Certified bond orders and spin densities of a wheel with 6 spokes in the Hubbard model

The seven sites have one orbital each, and the 12 bonds are 1–2–…–7, 1–6, 1–7, 2–7, 3–7, 4–7 and 5–7. The Hamiltonian is H = −t Σ hᵢⱼ + U Σ nᵢ↑nᵢ↓, where hᵢⱼ = Σσ (c†ᵢσ cⱼσ + h.c.) hops along a bond. Here t = 1 and U = 2, so energies are in units of t.

Consider the lowest state of this finite lattice model with eight electrons and total spin S = Sᶻ = 1, or the equal mixture if there are several. We bound its expectation values of nine local operators X, such as h₁₇, Sᶻ₁, n₇↑n₇↓ and S₁·S₇. A bond's order is ⟨hᵢⱼ⟩/2.

Bounds are rounded outwards (lower ones down, upper ones up). Ratios and percentages come from the printed numbers.

The one-electron levels are −3.646, −1 (twice), 1 (twice), 1.646 and 2, so eight free electrons leave an open shell, with two in the two orbitals at 1. A Lanczos vector of spin 1 over 735 determinants shows that the lowest triplet has ⟨H⟩ ≤ −5.2010, against −4.9335 for the best determinant found, a correlation energy of 0.2675. So that triplet's ⟨X⟩ lies between the least and greatest values over all moments that obey its ceiling on ⟨H⟩, make ⟨A†B⟩ a positive semidefinite matrix, and have ⟨A†Z⟩ = 0 for Z = Σnᵢ − 8 and the total Sᶻ − 1 and S⁺. They are also invariant under the 12 permutations of the sites that preserve H. A and B run over 1, cᵢσ, nᵢ, nᵢ↑nᵢ↓, cᵢ↑cᵢ↓ and the spins Sᵢ and the families below, together with adjoints, spin-rotated images and i ↔ j.

level | added | moments | ⟨H⟩ ≥ | room under the ceiling | room/correlation energy | seconds for all X
1 | nᵢ↓cᵢ↑ on the 7 sites | 67 | −5.5667 | 0.3657 | 137% | 1.4
2 | Sᶻᵢcⱼ↑ + S⁻ᵢcⱼ↓ on the 12 bonds; Sᶻᵢcₖ↑ + S⁻ᵢcₖ↓ on the 9 pairs i, k two bonds apart | 283 | −5.2770 | 0.0760 | 28% | 9.3
3 | c†ⱼ↓cᵢ↑cᵢ↓ on the 12 bonds; c†c and cc on all 21 pairs (the D, Q and G conditions); nᵢcⱼ↑ on the 12 bonds | 724 | −5.2228 | 0.0218 | 8.1% | 67
4 | stationarity conditions, ⟨[H, A†B]⟩ = 0, true of any eigenstate, for A and B of the form cᵢ↑ or nᵢ↓cᵢ↑ | 724 | −5.2219 | 0.0209 | 7.8% | 56

Each end of each interval on ⟨X⟩ has its own verified certificate.

X | free electrons | level 1 | level 2 | level 3 | level 4 | symmetry-averaged trial state
h₁₂ | 0.793 | [0.55, 1.06] | [0.654, 0.830] | [0.689, 0.766] | [0.710, 0.755] | 0.727
h₁₇ | 0.756 | [0.30, 0.82] | [0.623, 0.798] | [0.717, 0.784] | [0.723, 0.771] | 0.767
h₁₇ − h₁₂ | −0.037 | [−0.74, 0.25] | [−0.21, 0.13] | [−0.044, 0.087] | [−0.031, 0.056] | 0.040
Sᶻ₁ | 0.167 | [0.097, 0.201] | [0.146, 0.182] | [0.1619, 0.1768] | [0.1641, 0.1730] | 0.1718
Sᶻ₇ | 0.000 | [−0.21, 0.42] | [−0.09, 0.13] | [−0.061, 0.029] | [−0.038, 0.016] | −0.031
n₁↑n₁↓ | 0.350 | [0.155, 0.324] | [0.247, 0.315] | [0.2713, 0.3068] | [0.2809, 0.2989] | 0.2949
n₇↑n₇↓ | 0.097 | [0.01, 0.42] | [0.057, 0.195] | [0.0797, 0.1513] | [0.1072, 0.1299] | 0.1118
S₁·S₂ | −0.028 | [−0.45, 0.25] | [−0.095, −0.002] | [−0.0483, −0.0179] | [−0.0458, −0.0214] | −0.0288
S₁·S₇ | −0.054 | [−0.157, 0.035] | [−0.103, −0.033] | [−0.0887, −0.0575] | [−0.0787, −0.0629] | −0.0751

Level 3 proves that the interaction lowers ⟨S₁·S₇⟩. Level 4 proves that the interaction raises ⟨n₇↑n₇↓⟩. No level proves that ⟨h₁₇⟩ > ⟨h₁₂⟩ or that the spin density on site 7 is negative, as in the trial state. Subtracting level 4's intervals of h₁₇ and h₁₂ would give [−0.032, 0.061], 1.07 times as wide as bounding the difference itself. Stationarity narrows the intervals by 20% for S₁·S₂ up to 68% for n₇↑n₇↓.

A worse trial state raises the ceiling. At level 3 the interval for h₁₂ then grows like this:

ceiling raised by | room | interval | width/√room
0 | 0.0218 | [0.689, 0.766] | 0.52
0.02 | 0.0418 | [0.674, 0.786] | 0.55
0.07 | 0.0918 | [0.647, 0.830] | 0.60
0.3 | 0.3218 | [0.567, 1.008] | 0.78

From the first row to the third, the width goes as the room to the power 0.60.